Closed-walk bounds for the Γ-matrix Kitaev model on a 1/2-depleted face-centred cubic lattice, K = (3, 1, 1)

Spins 3/2, each with five anticommuting Hermitian matrices Γ that square to 1, sit on an infinite face-centred cubic lattice with 1/2 of its sites removed. Its 3D cell has three sites (A1, A2, B), and B(−1,0,0) is B shifted by (−1,0,0) cells. Each cell's seven bonds form three symmetry classes:
class 1, K₁ = 3: A1–B, A1–B(−1,0,0), A2–B, A2–B(−1,0,0) (making one-dimensional strands)
class 2, K₂ = 1: A1–A2 (making dimers)
class 3, K₃ = 1: A1–A2(0,−1,0), A1–A2(0,−1,−1) (making chains)
A site uses a different Γ for each of its bonds in H = Σ K ΓᵢΓⱼ. Bound the ground-state energy per site, e, without assuming a flux sector.

Bounds are rounded outwards (lower ones down, upper ones up), and any percentage after “over” down. Gaps come from the printed bounds.

Kitaev's mapping turns H into free Majorana fermions with conserved bond signs uᵢⱼ = −uⱼᵢ = ±1. For the best signs, e = −⟨|ε|⟩/2, averaged over the eigenvalues ε of Mᵢⱼ = iKuᵢⱼ. Row sums show |ε| ≤ 12. The moments μₙ = ⟨εⁿ⟩ count closed walks, and odd loops cancel against their reverses. Let w₁, w₂, w₃ be the mean product of iu around these loops, from −1 (π flux) to 1:
w₁: A1–B–A2–B(−1,0,0), one square a cell
w₂: A1–B–A1(1,0,0)–A2(1,−1,0)–B(0,−1,0)–A2(0,−1,0), two hexagons a cell
w₃: A1–A2–A1(0,1,1)–A2(0,0,1)–A1(0,0,1)–A2(0,−1,0), one hexagon a cell
With ΣK² = 21 at A1 and 36 at B,
  μ₂ = 26
  μ₄ = 1234 + 216w₁
  μ₆ = 66910 + 24948w₁ + 648w₂ + 4w₃
  μ₈ = 3898874 + 2182032w₁ + 101952w₂ + 640w₃ + 109728v
where −1 ≤ v ≤ 1 averages the 29 further loops a cell that 8 steps can trace.

Cauchy–Schwarz gives e ≥ −√μ₂/2 ≥ −2.5496. An even polynomial that touches t = |ε| from above at 3 and 7 uses more:
  53361 + 9223t² − 137t⁴ + t⁶ − 42000t = (t − 3)²(t − 7)²(121 + 20t + t²) ≥ 0.
Averaging gives 42000⟨|ε|⟩ ≤ 191011 − 4644w₁ + 648w₂ + 4w₃, which is at most 196307, at w₁ = −1, w₂ = 1 and w₃ = 1. So e ≥ −196307/84000 > −2.3370.

For a trial sector, take u = 1 along each bond as listed, but −1 on A2–B, A1–A2(0,−1,0), A1–A2(0,−1,−1) and A2(0,0,1)–B(0,0,1), repeated by (1,1,1), (1,0,−1) and (0,1,0). Then w₁ = −1, w₂ = 1 and w₃ = −1, and this sector has μ₄ = 1018 and μ₆ = 42606. Hölder's inequality gives e ≤ −√(μ₂³/μ₄)/2 ≤ −2.0775, and polynomials under |ε| of degree 8, 12 and 32 give −2.1543, −2.2215 and −2.2585. An uncertified band sum is −2.2613.

Any even polynomial above |ε| on [0, 12] bounds e from below once every loop is given its worst flux. A linear program picks one of each degree, and Sturm's theorem checks it. The last two columns describe the uncertified optimum, and like the gap they use the loop relations.
degree | loop types | e ≥ | with loop relations | relative gap to −2.2585 | touches at t | w₁, w₂, w₃
2 | 0 | −2.5496 | −2.5496 | 13% | 5.1 | –
4 | 1 | −2.4895 | −2.4895 | 10% | 4.8, 12.0 | −1
6 | 3 | −2.3207 | −2.3207 | 2.8% | 2.4, 6.6 | −0.9, 1, 1
8 | 15 | −2.3207 | −2.3092 | 2.2% | 2.1, 6.5, 12.0 | −0.97, 1, 1
10 | 63 | −2.2962 | −2.2738 | 0.68% | 1.5, 5.9, 7.3 | −0.95, 1, −0.95
12 | 383 | −2.2962 | −2.2700 | 0.51% | 1.4, 5.6, 7.0, 12.0 | −0.97, 1, −0.97
The 8858 loop relations at degree 12 are among the linear inequalities that follow when two loops' signs fix that of a third.

The best lower bound is the table's entry for degree 12 with loop relations, from a separate polynomial that isn't printed. So −2.2700 ≤ e ≤ −2.2585. At degree 12 with the loop relations, w₁ ≥ −0.67 would force e ≥ −2.2579, so over 83% of those squares have π flux; and w₂ ≤ 0.37 would force e ≥ −2.2582, so over 68% of those hexagons have zero flux. The 0.0115 between the bounds is too wide for this energy argument to fix the sign of w₃.